Two electrons and a fixed charge of 1.2: a short moment bootstrap, with its complete proof

Electrons 1 and 2 move around a fixed nucleus of charge 1.2. Their distances from it are a and b, and from each other u, and ∇ acts on the coordinates of both. E is the ground-state energy. In atomic units
  H = −∇²/2 + V, with V = −6/(5a) − 6/(5b) + 1/u.
A large variational calculation gives a computed E, which guides the searches but is not used in the proofs. The task is to bound E from both sides without a basis set, by a proof that can be checked by hand.

Use Hylleraas's coordinates s = a + b, t = a − b and u. Let p = ab, and let c = (a² + b² − u²)/(2ab) be the cosine of the angle at the nucleus. So V = 1/u − 6s/(5p), and the configurations are |t| ≤ u ≤ s. The lowest state is unique and has no nodes, so it is a function of s, t and u that is even in t. With Δ = ∇²,
  |∇s|² = 2, |∇t|² = 2, |∇u|² = 2, ∇s·∇t = 0, ∇s·∇u = s(1 − c)/u, ∇t·∇u = t(1 + c)/u, Δs = 2s/p, Δt = −2t/p, Δu = 4/u.

Let ψ be the lowest state, ⟨X⟩ the mean of X with weight |ψ|², and g = ∇ ln ψ. For any function f, ⟨f(H − E)⟩ = 0, which after integrating by parts reads
  ⟨f|g|²/2 + f(V − E) − Δf/4⟩ = 0.
For any vector field Y, integrating by parts gives
  ⟨Y·g + div Y/2⟩ = 0,
where div(h∇v) = ∇h·∇v + hΔv. Here Y and ∇f must stay bounded near the charges, have no jumps, and grow at most like a power, so that no boundary term is left. The bootstrap keeps a few of these identities, forgets that they come from a wave function, and allows any probability distribution of the configuration and of g that satisfies them. The bound is the lowest energy of any allowed distribution. An identity that this distribution already satisfies can't improve it alone. One that it violates may not either, if other distributions tie with it. To prove a bound, add the identities with multipliers, so that f and Y become sums, and κ multiplies the virial theorem, ⟨|g|²/2 − V′/2⟩ = 0, where V′ is the derivative of V with respect to a dilation, which multiplies each term by its degree in length. Completing the square in g gives
  ⟨f(V − E) − κV′/2 − Δf/4 + div Y/2 − |Y|²/(2(f + κ))⟩ ≤ 0, provided that f ≥ 0 and f + κ ≥ 0.
So if the function in these brackets is nowhere negative with E₀ in place of E, then (E − E₀)⟨f⟩ ≥ 0, and E ≥ E₀. “Proved” means that this was verified rigorously for all configurations by Bernstein subdivision. Proved bounds are rounded outwards. Limits are for ε → 0⁺, and a vanishing probability can still add to a mean that is large there. The distributions are rounded, so they meet even the kept identities only to within about 3% of their terms.

Each round scans a list of 11 simple identities for single additions, taking each f with its matching Y. It also looks for groups, by adding all the identities up to some degree and, if they gain, dropping the least useful in turn. It sets aside additions that gain too little, are numerically doubtful, or would make more than 6 identities in all. Of the rest it keeps the one with the largest estimate of ln(old gap/new gap)/(n + 1), even if another has a better bound. Here n is the number of identities added, and the gap is to the computed E. Any other additions shown are picked afterwards, and only if their bounds are worse and don't nearly tie. The tests on the distributions also come afterwards, and play no part in the choice.

Start with (1) and (2):
  (1) f = 1: ⟨|g|²⟩/2 + ⟨1/u⟩ − 6⟨s/p⟩/5 − E = 0.
  (2) Y = ∇s: ⟨∇s·g⟩ + ⟨s/p⟩ = 0.
With f = 1 and Y = 1.2∇s, E ≥ −1.44 is proved.
The allowed distribution with the lowest energy is about this one (computed), which no wave function has:
  probability 1 at s = 1/ε, t = 0, u = 1/ε (both far away, in line on opposite sides of the nucleus), with g = −1.2∇s
  probability 1.2ε at s = 2 + ε, t = 2, u = 2 (electron 2 at the nucleus, in line on the same side of the nucleus), with g = −1.2∇s

Round 1. Some of the candidate identities, tested on this distribution with E = −1.44:
  (3) f = s: ⟨s|g|²⟩/2 + ⟨s/u⟩ − ⟨s/p⟩/2 − 6⟨s²/p⟩/5 − E⟨s⟩ = 0.
    Here the left side tends to +∞.
  (4) Y = s∇s: ⟨s∇s·g⟩ + 1 + ⟨s²/p⟩ = 0.
    Here the left side tends to −∞.
  (5) f = u: ⟨u|g|²⟩/2 − ⟨1/u⟩ + 1 − 6⟨su/p⟩/5 − E⟨u⟩ = 0.
    Here the left side tends to +∞.
  (6) Y = u∇s: ⟨u∇s·g⟩ + ⟨s(1 − c)/u⟩/2 + ⟨su/p⟩ = 0.
    Here the left side tends to −∞.
  (7) Y = t∇t: ⟨t∇t·g⟩ + 1 − ⟨t²/p⟩ = 0.
    Here the left side is 0 + 1.00 − 4.80 ≈ −3.80.
  (8) Y = ∇u: ⟨∇u·g⟩ + 2⟨1/u⟩ = 0.
    Here the left side is −2.40 + 0 ≈ −2.40.
  (9) The virial theorem, from ⟨[H, G]⟩ = 0 for the generator G of dilations: ⟨|g|²⟩/2 + ⟨1/u⟩/2 − 3⟨s/p⟩/5 = 0.
    Here the left side is 1.44 + 0 − 1.44 ≈ 0.00.
Adding identities to those kept so far would give (computed):
  (3) and (4): no gain (meaning under about 1% of what is left to gain)
  (5), (6) and (7): E ≥ −0.92
  (8): no gain
  (9): no gain
Keep (5), (6) and (7). Leaving one of them out would give, for example (computed):
  (5) and (6) alone: no gain
  (5) and (7) alone: no gain
With none left out, the optimum is near f = 1 + 0.517u and Y = (1.2 + 0.426u)∇s − 0.213t∇t.
The search goes on, and adds identities in one more round. A short proof is then sought for each round in turn, from the last back, and this is the latest round that gives one. The best bound proved along the way, by Bernstein subdivision, is E ≥ −0.908, with f = 1 + 0.783u and Y = (1.26 + 0.67u)∇s − 0.27t∇t + 0.025u∇u.

No short proof is found for E₀ = −0.93 or −0.95, so settle for E₀ = −1. Try larger and larger scales for the multipliers, rounding them to whole numbers one at a time and optimizing the rest again. The shortest proof found has f = 10 + 5u and Y = (12 + 4u)∇s − 2t∇t. Then
  Δf = 20/u
  div Y = −4 + 4s(1 − c)/u + 24s/p + 8su/p + 4t²/p
  |Y|² = 2(12 + 4u)² + 8t²
  U = f(V − E₀) − Δf/4 + div Y/2 = 5/u + 13 + 2s(1 − c)/u − 2su/p + 2t²/p + 5u
No term of f is negative, so it remains to show that 2fU ≥ |Y|². Multiply by D = u(s² − t²), which is positive:
  2DU = 10s² − 10t² + 26s²u − 8st² − 8su² − 10t²u + 10s²u² − 10t²u²
  D|Y|² = 288s²u − 288t²u + 192s²u² − 192t²u² + 8s²t²u + 32s²u³ − 8t⁴u − 32t²u³
  N = D(2fU − |Y|²) = 100s² − 100t² + 22s²u − 80st² − 80su² + 138t²u + 38s²u² − 40st²u − 40su³ + 42t²u² − 8s²t²u + 18s²u³ + 8t⁴u − 18t²u³
N/(Df²) is lowest near s = 2, t = 2, u = 2, so try simple squares, including some that are small there, along with factors that can't be negative in any configuration, and choose among them by linear programming:
  N = (2 − u)²(40 + 11u)(s² − t²)/2 + (40 + 9u³)(s² − t²)/2 + 40(2 + u)(s − u)(su − t²) + 8u(s² − t²)(u² − t²)
In the final forms, every term is a product of squares and of factors that are nonnegative in the allowed ranges, so N ≥ 0 everywhere, and E ≥ −1.

For an upper bound, try ψ = P exp(−S), with S = αs and P a polynomial. With the parameters optimized (computed), a constant polynomial gives −0.788.
For one more term in it, nine candidates are tried. The best, and a few of those that do clearly worse, would give:
  t²u: −0.818
  u: −0.826
  u²: −0.819
  s²: −0.788
Keep u.
The other eight are tried for the next term, and are listed in the same way:
  s: −0.827
  u²: −0.827
  t²: −0.841
Keep t².

Take S = s and P = 8 + 3u + t². By the variational principle E ≤ ⟨WP² + |∇P|²/2⟩/⟨P²⟩, where ⟨X⟩ is now the mean of X with weight exp(−2S). Here
  W = V + ΔS/2 − |∇S|²/2 = 1/u − 1 − s/(5p)
  P² = 64 + 48u + 16t² + 9u² + 6t²u + t⁴
  |∇P|²/2 = 9 + 6t²(1 + c)/u + 4t²
The volume element is proportional to u(s² − t²), with t from 0 to u, u from 0 to s and s from 0 to ∞. Every integral is then a sum of ∫sˡtᵐuⁿ exp(−ks) = (l + m + n + 2)!/((m + 1)(m + n + 2)kˡ⁺ᵐ⁺ⁿ⁺³).
With the exact means, ⟨P²⟩ = 2279/8 and ⟨WP² + |∇P|²/2⟩ = −479/2, which proves E ≤ −0.840.

Together, −1 ≤ E ≤ −0.840, a window of 0.16. The continuum starts at −0.72, so the state is bound.